A ground-state bootstrap for the J₁–J₂ Heisenberg chain

Each site n ∈ ℤ has a spin ½, with Pauli matrices Xₙ, Yₙ, Zₙ, and

H = Σₙ [−XₙXₙ₊₁ − YₙYₙ₊₁ − ZₙZₙ₊₁ + XₙXₙ₊₂ + YₙYₙ₊₂ + ZₙZₙ₊₂].

Without a trial state, bound ⟨ZₙZₙ₊₂⟩ and the energy per site, e, in every translation-invariant ground state.

Bounds are rounded outwards (lower ones down, upper ones up). Widths and percentages come from the printed bounds.

A ground state is stationary and no local operator A can lower its energy, so ⟨[H, A]⟩ = 0 and ⟨A†[H, A]⟩ ≥ 0. Here

[H, Xₙ] = 2i(Yₙ₋₁Zₙ − Zₙ₋₁Yₙ − YₙZₙ₊₁ + ZₙYₙ₊₁ − Yₙ₋₂Zₙ + Zₙ₋₂Yₙ + YₙZₙ₊₂ − ZₙYₙ₊₂),
[H, Yₙ] = 2i(−Xₙ₋₁Zₙ + Zₙ₋₁Xₙ + XₙZₙ₊₁ − ZₙXₙ₊₁ + Xₙ₋₂Zₙ − Zₙ₋₂Xₙ − XₙZₙ₊₂ + ZₙXₙ₊₂),
[H, Zₙ] = 2i(Xₙ₋₁Yₙ − Yₙ₋₁Xₙ − XₙYₙ₊₁ + YₙXₙ₊₁ − Xₙ₋₂Yₙ + Yₙ₋₂Xₙ + XₙYₙ₊₂ − YₙXₙ₊₂).

A semidefinite program over locally translation-invariant density matrices on four spins gives only ⟨ZₙZₙ₊₂⟩ ≤ 1. Each line adds one equation, or the real part of one inequality, rescaled and with its strings translated to the origin. It was picked for its gain and brevity, from up to 12 violated ones tried at that step. Its value at the previous optimum and the program's new bound follow.
- A = 3Y₁Y₂ − Z₁Z₂: ⟨4X₁X₂ + Y₁Y₂ + 9Z₁Z₂ − 14X₁X₃ − 2Y₁Y₃ − 18Z₁Z₃ − 6X₁X₄⟩ ≥ 0 (was −18.00), and now ⟨ZₙZₙ₊₂⟩ ≤ 0.842.
- A = 2X₁X₂ − Y₁Y₂: ⟨X₁X₂ + 4Y₁Y₂ + Z₁Z₂ − 2X₁X₃ − 8Y₁Y₃ − 6Z₁Z₃ − 4Z₁Z₄⟩ ≥ 0 (was −10.09), and now ⟨ZₙZₙ₊₂⟩ ≤ 0.488.
- A = 2X₁ + iY₁Z₂ − iZ₁Y₂: ⟨8X₁X₂ + 9Y₁Y₂ + 9Z₁Z₂ − 6X₁X₃ − 8Y₁Y₃ − 8Z₁Z₃ + 2X₁X₄ + 2Y₁Y₄ + 2Z₁Z₄⟩ ≥ 4 (was −1.05), and now ⟨ZₙZₙ₊₂⟩ ≤ 0.478.
- A = Y₁Y₂: ⟨X₁X₂ + Z₁Z₂ − 2X₁X₃ − 2Z₁Z₃⟩ ≥ 0 (was −0.28), and now ⟨ZₙZₙ₊₂⟩ ≤ 0.456.

Starting afresh from e ≤ 3.001:
- A = 2Z₁ + iX₁Y₂ − iY₁X₂: ⟨9X₁X₂ + 9Y₁Y₂ + 8Z₁Z₂ − 8X₁X₃ − 8Y₁Y₃ − 6Z₁Z₃ + 2X₁X₄ + 2Y₁Y₄ + 2Z₁Z₄⟩ ≥ 4 (was −28.67), and now e ≤ 0.001.
- A = X₁X₂ − Y₁Y₂: ⟨X₁X₂ + Y₁Y₂ − 2X₁X₃ − 2Y₁Y₃ − 2Z₁Z₃ − 2Z₁Z₄⟩ ≥ 0 (was −4.00), and now e ≤ −0.116.
- A = X₁X₂ + Y₁Y₂ − Z₁Z₂: ⟨2Z₁Z₂ − X₁X₃ − Y₁Y₃ − 3Z₁Z₃ − X₁X₄ − Y₁Y₄ + Z₁Z₄⟩ ≥ 0 (was −2.72), and now e ≤ −0.262.
The short conditions tried left ⟨ZₙZₙ₊₂⟩ ≥ −1 almost or wholly unchanged.

The state may be averaged over complex conjugation and over the Pauli strings that commute with H, which settles many equations. With the remaining ones that fit the window (for single strings A within it), and the inequalities of all A on k adjacent spins, the bounds are as follows. Widths are those of e, relative to the estimate |e| ≈ 1.82982 from the trial state below.

spins | k | equations | ⟨ZₙZₙ₊₂⟩ | e | width / |e| | time
3 | 1 | 0 | −1 to 1 | −3.001 to 0.001 | 164% | 0.04 s
4 | 2 | 0 | −1 to 0.449 | −3.001 to −0.381 | 143% | 0.07 s
5 | 3 | 6 | −0.890 to 0.099 | −2.060 to −0.757 | 71% | 0.3 s
6 | 4 | 18 | −0.839 to −0.131 | −2.0590 to −1.118 | 51% | 6 s

A matrix-product state of bond dimension 32 has ⟨ZₙZₙ₊₂⟩ = −0.5743 and proves e ≤ −1.82982. On six spins:

conditions | ⟨ZₙZₙ₊₂⟩
equations only | −0.934 to 1
equations, k = 1 | −0.934 to 1
equations, k = 2 | −0.934 to 0.388
equations, k = 3 | −0.861 to 0.097
equations, k = 4 | −0.839 to −0.131
e ≤ −1.82982 only | −0.882 to −0.341
equations, k = 4, e ≤ −1.82982 | −0.835 to −0.341

The interval from commutators, of width 0.708, is 1.3 times wider than the one from the trial energy, of width 0.541. On six spins positivity alone gives e ≥ −2.0591, and commutators raise that to −2.0590, closing about 0.04% of its gap to −1.82982. Without a trial state, the best bounds are −0.839 ≤ ⟨ZₙZₙ₊₂⟩ ≤ −0.131 and −2.0590 ≤ e ≤ −1.118. They come from the first table's row for six spins. The programs' certificates are not printed.